Temple and Lehmann bounds for a Cornell potential with a Gaussian contact term for charmonium in the p wave

In the continuum in three dimensions, H = −0.625∇² + V(r), in GeV and GeV⁻¹, for two quarks of mass 1.6, with V(r) = −0.5/r + 0.18r + 0.2e^(−r²). Bound the lowest level E with ℓ = 1, using N-term polynomials in r times r² e^(−0.8r) or in r² times r² e^(−0.125r²) as reduced radial functions. Errors are relative to the kinetic energy.

Bounds are rounded outwards (lower ones down, upper ones up), and Temple's parameter ρ is rounded down. Errors and the gap come from the printed numbers.

Temple's bound, E ≥ ⟨H⟩ − σ²/(ρ − ⟨H⟩) with σ² = ⟨H²⟩ − ⟨H⟩², follows from (H − E)(H − ρ) ≥ 0. It needs a ρ above ⟨H⟩ and no higher than the rest of this sector's spectrum. Interval arithmetic shows V + 1.25/r² ≥ 1.7969 + 0.0222144/sinh²(0.16r) − 1.76 sech²(0.16r). That Pöschl–Teller potential, a constant plus 0.625[α²s(s − 1)/sinh²(αr) − α²b(b + 1) sech²(αr)] with α = 0.16, s = 1.78 and b = 10, adds 0.625[−α²(b − s − 2n)²] to that constant for n nodes. It therefore has its second level at 1.7969 + 0.625[−(0.16·6.22)²] ≈ 1.1779, so take ρ = 1.17. For reference, node counting gives 0.74170210 < E < 0.74170211, with a kinetic energy near 0.365. The tables give the N-term Ritz upper bound, that state's variance and Temple bound, and Lehmann's lower bound. Brackets give errors from the middle of the node count's interval.

For u = r² e^(−0.8r), Hu/u = 1.5/r − 0.4 + 0.18r + 0.2e^(−r²). ⟨1/r⟩ = 2/5 = 0.4, ⟨r⟩ = 25/8 = 3.125 and ⟨e^(−r²)⟩ ≈ 0.0344568, so ⟨H⟩ ≈ 0.769391. The square is 2.25/r² − 1.2/r + 0.7 − 0.144r + 0.0324r² + 0.6e^(−r²)/r − 0.16e^(−r²) + 0.072r e^(−r²) + 0.04e^(−2r²), so ⟨H²⟩ ≈ 0.480000 − 0.480000 + 0.700000 − 0.450000 + 0.379688 + 0.020428 − 0.005513 + 0.002918 + 0.000431 ≈ 0.64795 and σ² ≈ 0.05599. Temple subtracts 0.05599/0.4006 ≈ 0.1398.
With u normalized and ru added, the matrices of 1, H and H² are S ≈ [[1, 3.125], [3.125, 11.7188]], H ≈ [[0.769391, 2.36748], [2.36748, 9.86426]] and G ≈ [[0.647952, 1.78194], [1.78194, 8.86908]]. From the unrounded entries, Ritz's equation is λ² − 2.09091λ + 1.01607 ≈ 0. Lehmann's bound, the best Temple bound in the span, is the root below ρ of det(G − ρH − λ(H − ρS)), here λ² − 4.21879λ + 2.51981 ≈ 0.
N | Ritz | its σ² | its Temple bound | Lehmann
1 | 0.7694 (7.6%) | 0.0560 | 0.629 (31%) | 0.629 (31%)
2 | 0.769 (7.5%) | 0.0446 | 0.657 (23%) | 0.720 (5.9%)
3 | 0.7452 (0.96%) | 0.00414 | 0.7354 (1.7%) | 0.7387 (0.82%)
4 | 0.74244 (0.20%) | 0.00441 | 0.7321 (2.6%) | 0.7387 (0.82%)
6 | 0.741794 (0.025%) | 0.000271 | 0.74116 (0.15%) | 0.74150 (0.055%)
8 | 0.7417078 (0.0016%) | 0.0000461 | 0.74160 (0.028%) | 0.741664 (0.010%)
At N = 8 (2.5 s), the Ritz state's innermost 1% of probability carries 76% of σ², and its outermost 1% carries 10%. The node count's ρ = 1.195 would take Lehmann's bound to 0.7416930 (0.0025%).

For u = r² e^(−0.125r²), Hu/u = −0.5/r + 0.78125 + 0.18r − 0.0390625r² + 0.2e^(−r²). ⟨1/r⟩ = 2/(3√π) ≈ 0.376126, ⟨r⟩ = 16/(3√π) ≈ 3.00901, ⟨r²⟩ = 10 and ⟨e^(−r²)⟩ = √5/125 ≈ 0.0178885, so ⟨H⟩ ≈ 0.7477615. The square is 0.25/r² − 0.78125/r + 0.4303515625 + 0.3203125r − 0.02863515625r² − 0.0140625r³ + 0.00152587890625r⁴ − 0.2e^(−r²)/r + 0.3125e^(−r²) + 0.072r e^(−r²) − 0.015625r²e^(−r²) + 0.04e^(−2r²), so ⟨H²⟩ ≈ 0.041667 − 0.293849 + 0.430352 + 0.963824 − 0.286352 − 0.507771 + 0.213623 − 0.003009 + 0.005590 + 0.001733 − 0.000559 + 0.000165 ≈ 0.565414 and σ² ≈ 0.006267. Temple subtracts 0.006267/0.4222 ≈ 0.01484.
Adding r²u gives S ≈ [[1, 10], [10, 140]], H ≈ [[0.747762, 7.34586], [7.34586, 121.895]] and G ≈ [[0.565414, 5.40737], [5.40737, 114.489]]. From the unrounded entries, Ritz's equation is λ² − 1.99161λ + 0.929665 ≈ 0. Lehmann's is λ² − 2.30199λ + 1.15002 ≈ 0.
N | Ritz | its σ² | its Temple bound | Lehmann
1 | 0.7478 (1.7%) | 0.00627 | 0.7329 (2.4%) | 0.7329 (2.4%)
2 | 0.7469 (1.4%) | 0.00607 | 0.7325 (2.5%) | 0.7329 (2.4%)
3 | 0.74222 (0.14%) | 0.00152 | 0.7386 (0.85%) | 0.7391 (0.71%)
4 | 0.74213 (0.12%) | 0.00133 | 0.7390 (0.74%) | 0.7392 (0.69%)
6 | 0.74182 (0.032%) | 0.000654 | 0.7402 (0.41%) | 0.7404 (0.36%)
8 | 0.741757 (0.015%) | 0.000441 | 0.74072 (0.27%) | 0.74079 (0.25%)
At N = 8 (0.2 s), the Ritz state's innermost 1% of probability carries 78% of σ², and its outermost 1% carries 3%.

With ρ = 1.17, the tables give at best 0.741664 ≤ E ≤ 0.7417078, a gap of 0.012%.